An electron outside a charged metal sphere

The sphere has radius a = 60 and charge 1, and the electron has ℓ = 0. At height z, with the centrifugal term included, v = 0.25/z − 0.25/(z + 120) − 30/(z + 60)² + 1/(z + 60). In atomic units H = −½ d²/dz² + V on the continuum z > 0, with a hard wall at 0 and V = −v. Enclose E, the second level.

Bounds are rounded outwards (lower ones down, upper ones up). Gaps come from the printed numbers.

Near 0, v ≈ 0.25/z + 0.00625, and far out v ≈ 1/(z + 60) + 108000/(z + 60)⁴.

Some values, each from the unrounded v:
z | z·v | V
0.7 | 0.254 | −0.363
2 | 0.263 | −0.131
6 | 0.288 | −0.0479
10 | 0.312 | −0.0312
20 | 0.371 | −0.0185
30 | 0.422 | −0.0141
60 | 0.542 | −0.00903
100 | 0.644 | −0.00644

Temple's E ≥ ⟨H⟩ − variance/(ρ − ⟨H⟩) needs a floor ρ under all but two levels. Counting nodes in a staircase below V gives ρ = −0.00877.

Lehmann's and Ritz's bounds from z (1 + (α − 0.25)z)exp(−αz), with a geometric sequence of α chosen afresh in each row. The moments (uncertified) are Ritz's, and the variance is that of the mixture with the highest Temple bound. Gaps are relative to the binding at the best upper bound.
functions | first α | ratio | ⟨z⟩ | ⟨v⟩ | variance | lower | upper | gap/binding | seconds, given the α
2 | 0.12 | 1.2 | 24.5 | 0.0208 | 1.3e-7 | −0.013722 | −0.013692 | 0.0022 | 0.02
3 | 0.11 | 1.2 | 23.2 | 0.0222 | 1.8e-8 | −0.01371908 | −0.01371833 | 5.5e-5 | 0.1
4 | 0.1 | 1.3 | 23.2 | 0.0222 | 5.1e-10 | −0.013718695 | −0.013718659 | 2.6e-6 | 0.02
6 | 0.09 | 1.2 | 23.2 | 0.0222 | 6.8e-12 | −0.01371868203 | −0.01371868107 | 7.0e-8 | 0.03

So −0.01371868203 ≤ E ≤ −0.01371868107. Half of the variance comes from z < 35 with two functions, and from z < 63 with 6. The state is bound by about 373 meV, 1.2 nm above the wall on average.

Varying a:
a | lower | upper
21 | −0.021662 | −0.021661
42 | −0.015862 | −0.015861
60 | −0.013719 | −0.013718
84 | −0.012155 | −0.012154
168 | −0.010044 | −0.010043